A donor at the edge of a square quantum well in a magnetic field

An electron between hard walls at z = 0 and 0.5 has H = ½(p + A)² − 1/r, with r measured from z = 0 on the axis, and A = (−y, x), in effective atomic units. In the continuum, enclose E, the lowest level with L_z = 0, measured from 2π² + 1.

Bounds are rounded outwards (lower ones down, upper ones up), with the costs Δ rounded down, and θ and the lowest K up. Percentages come from the printed bounds, and the one after “at most” is rounded up.

With ρ the distance in the plane, 1/r ≤ 1/ρ, and dropping the diamagnetic term gives the two-dimensional level n = 1/2, E ≥ −2 − 1, the last term being B(L_z − 1)/2.

Subband n is sin(nπz/0.5). The next six subbands, 2, 3, 4, 5, 6 and 7, cost 3, 8, 15, 24, 35 and 48 times 2π² more than the lowest, or at least Δ = 59.2, 157, 296, 473, 690 and 947. Hydrogen's ground state and the diamagnetic inequality give ⟨1/r⟩ ≤ √(2⟨K⟩) for the whole kinetic energy K. The ratio of that bound to K's excess over the threshold falls as K grows. So in the higher subbands it is greatest at their lowest K, about 80, where it's √160/59.2 ≤ θ = 0.22. So 0.78Δ is left after the attraction. Let V(ρ) be the elements of 1/r from the lowest subband, with V₁ the diagonal one. Keeping that subband alone, the planar well of depth V₁ bounds E from above. Completing a square with each higher subband's remaining cost gives the deeper well W = V₁ + ΣV²/(0.78Δ), which bounds it from below. The table shows three of the V. Its W sums five, unrounded, and charges the rest of the variance to the sixth Δ.
ρ | 1/ρ | V₁ | V to 2 | V to 3 | V to 4 | variance of 1/r | W | 0.66/ρ + 0.39 + 0.5ρ²
0.02 | 50.0 | 4.80 | 2.2 | 1.2 | 0.86 | 8.1 | 4.92 | 33.4
0.03 | 33.3 | 4.73 | 2.1 | 1.1 | 0.75 | 6.7 | 4.84 | 22.4
0.05 | 20.0 | 4.56 | 1.9 | 0.86 | 0.54 | 4.7 | 4.64 | 13.6
0.09 | 11.1 | 4.17 | 1.4 | 0.50 | 0.26 | 2.4 | 4.22 | 7.73
0.1 | 10.0 | 4.08 | 1.3 | 0.44 | 0.22 | 2.1 | 4.12 | 7.00
0.2 | 5.00 | 3.21 | 0.67 | 0.088 | 0.038 | 0.46 | 3.22 | 3.71
0.4 | 2.50 | 2.11 | 0.20 | −0.011 | 0.0073 | 0.040 | 2.11 | 2.12
0.6 | 1.67 | 1.53 | 0.078 | −0.0098 | 0.0039 | 0.0062 | 1.53 | 1.67
1 | 1.00 | 0.967 | 0.020 | −0.0035 | 0.0013 | 4.2e-4 | 0.967 | 1.55
2 | 0.500 | 0.496 | 0.0027 | −5.5e-4 | 2.1e-4 | 7.8e-6 | 0.496 | 2.72
The last column is proved to exceed W, so E ≥ −1 − 0.39 − 0.66²/(2·0.5²) ≥ −2.27. The mean squared separation along z is 0.25·(1/3 − 0.5/π²) ≈ 0.07067, so far out V₁ ≈ 1/ρ − 0.0353/ρ³.

Fine staircases put V₁'s level between −1.56864 and −1.56551, so E ≤ −1.56551. All the V² add up to the variance of 1/r in the lowest subband, so W's sum can stop after a few terms, with the remainder charged to the next Δ:
terms | next Δ | lower | gap/binding | seconds
0 | 59.2 | −1.57262 | 0.45% | 0.6
1 | 157 | −1.57226 | 0.43% | 0.5
2 | 296 | −1.57222 | 0.43% | 0.5
3 | 473 | −1.57221 | 0.43% | 0.5
5 | 947 | −1.57221 | 0.43% | 0.5
So one subband misses at most 0.43% of the binding energy, which is taken at the upper bound. The staircases' own error is 47% of the last gap.

The one-subband state has ⟨ρ⟩ ≈ 0.662 and ⟨V₁⟩ ≈ 1.75, and ⟨V²⟩/Δ is 0.16/59.2 ≈ 0.0027 for 2, 0.016/157 ≈ 1.0e-4 for 3, 0.0057/296 ≈ 1.9e-5 for 4, 0.0020/473 ≈ 4.2e-6 for 5 and 0.0010/690 ≈ 1.4e-6 for 6 (uncertified).

Scaling the whole geometry, with each E measured from its own subband:
width | θ | lower | upper | gap/binding
0.15 | 0.064 | −2.16006 | −2.15759 | 0.11%
0.3 | 0.13 | −1.83951 | −1.83540 | 0.22%
0.4 | 0.18 | −1.69119 | −1.68585 | 0.32%
0.5 | 0.22 | −1.57221 | −1.56551 | 0.43%
0.6 | 0.26 | −1.47348 | −1.46526 | 0.56%